Slowest relaxation of a stirred mixture of 3 species

N particles react by
A + B ⇌ A + C, k = 3 forward, 2 back
2B ⇌ 2C, k = 9 forward, 4 back
at rates k·nn′/N, or k·n(n − 1)/N for like reactants. Bound the master equation's least nonzero decay rate Δ, over all compositions, as N → ∞.

All bounds are rounded outwards (lower ones down, upper ones up). The percentage width comes from the printed bounds.

Write dp/dt = −Hp/N. Detailed balance holds at A:B:C = 3:2:3, so H is similar to a sum of positive terms hᵢⱼ, one for each pair of particles. It conserves n(B) + n(C). Two particles: H = [[3,−2], [−3,2]] on AB,AC; H = [[18,−8], [−18,8]] on BB,CC; and H = 0 on any other pair. So a pair term has norm 26.

Upper bounds. The fractions obey a′ = 0, b′ = −3ab + 2ac − 18b² + 8c², c′ = 3ab − 2ac + 18b² − 8c². Near an equilibrium, linear observables are eigenfunctions up to an error of order 1/√N, so each nonzero eigenvalue x of the linearized dynamics is at least Δ. Among the species present, its matrix is minus the Jacobian. For absent species it is instead minus the rate matrix of one such particle in that background, which counts as lost when a reaction leaves two of them. A search for equilibria with low x gave these examples. By composition A:B:C,
1:0:0 has [[0,0,0], [0,3,−2], [0,−3,2]], x²(x − 5) = 0, so Δ ≤ 5.
0:2:3 has [[0,0,0], [0,72,−48], [0,−72,48]]/5, x²(x − 24) = 0, so Δ ≤ 24.
18:2:3 has [[0,0,0], [0,126,−84], [0,−126,84]]/23, x²(23x − 210) = 0, so Δ ≤ 210/23.
3:2:3 has [[0,0,0], [0,81,−54], [0,−81,54]]/8, x²(8x − 135) = 0, so Δ ≤ 135/8.
3:4:6 has [[0,0,0], [0,153,−102], [0,−153,102]]/13, x²(13x − 255) = 0, so Δ ≤ 255/13.

Lower bounds. H² sums products of pair terms that coincide (≥ 0), share one particle (T) or are disjoint (R ≥ 0). If T + tR ≥ κH for n particles and some fixed t, averaging over the n-subsets of N particles gives T + tR(n − 3)/(N − 3) ≥ κH(N − 2)/(n − 2). For large N the left side is at most H², so Δ ≥ κ/(n − 2). For n = 3, κ is the least generalized eigenvalue away from the zero mode. On the classes of connected states on which H acts:
AAB,AAC: H = [[6,−4], [−6,4]], T = [[30,−20], [−30,20]], κ = 5
ABB,ABC,ACC: H = [[24,−2,−8], [−6,5,−4], [−18,−3,12]], T = [[234,−24,−72], [−72,24,0], [−162,0,72]], 2κ² − 27κ + 72 = 0, κ = (27 − 3√17)/4
BBB,BCC: H = [[54,−8], [−54,8]], T = [[1944,−288], [−1944,288]], κ = 36
BBC,CCC: H = [[18,−24], [−18,24]], T = [[288,−384], [−288,384]], κ = 16
So Δ ≥ 3.65.
For n = 4, t = 1, κ is the least generalized eigenvalue away from the zero mode. On the classes of connected states on which H acts:
AAAB,AAAC: H = [[9,−6], [−9,6]], T + R = [[90,−60], [−90,60]], κ = 10
AABB,AABC,AACC: H = [[30,−4,−8], [−12,10,−8], [−18,−6,16]], T + R = [[564,−92,−128], [−276,146,−72], [−288,−54,200]], κ² − 31κ + 226 = 0, κ = (31 − √57)/2
ABBB,ABBC,ABCC,ACCC: H = [[63,−2,−8,0], [−9,26,−4,−24], [−54,−6,15,−6], [0,−18,−3,30]], T + R = [[2970,−120,−408,96], [−540,642,0,−696], [−2754,0,456,−96], [324,−522,−48,696]], 22κ³ − 1813κ² + 41466κ − 243936 = 0, κ = 9.111
BBBB,BBCC,CCCC: H = [[108,−8,0], [−108,26,−48], [0,−18,48]], T + R = [[9720,−864,384], [−11664,1728,−2304], [1944,−864,1920]], κ² − 130κ + 3456 = 0, κ = 65 − √769
BBBC,BCCC: H = [[54,−24], [−54,24]], T + R = [[2808,−1248], [−2808,1248]], κ = 52
So Δ ≥ 4.55.

Lower bounds on Δ as n grows. Knabe's version uses only the n-particle gap ε and the pair term's norm, and the other columns are κ/(n − 2):
n | largest matrix | gap ε of H ≥ | Knabe (ε − 26)/(n − 2) | t = 0 | t = 1 | t = 100 | seconds
3 | 3 | 9.534 | none | 3.65 | 3.65 | 3.65 | 0.03
4 | 4 | 14.33 | none | 4.26 | 4.55 | 4.78 | 0.04
5 | 5 | 19.14 | none | 4.49 | 4.68 | 4.79 | 0.04
7 | 7 | 28.74 | 0.548 | 4.60 | 4.74 | 4.79 | 0.06
10 | 10 | 43.15 | 2.14 | 4.66 | 4.76 | 4.79 | 0.07
15 | 15 | 67.15 | 3.16 | 4.70 | 4.78 | 4.79 | 0.1
25 | 25 | 115.1 | 3.87 | 4.72 | 4.78 | 4.79 | 0.2

So 4.79 ≤ Δ ≤ 5, a width of 4.2% of the upper bound. A worst state (uncertified) at n = 25, t = 100 has mean composition 4:38:58%, against 100:0:0% for the best equilibrium above.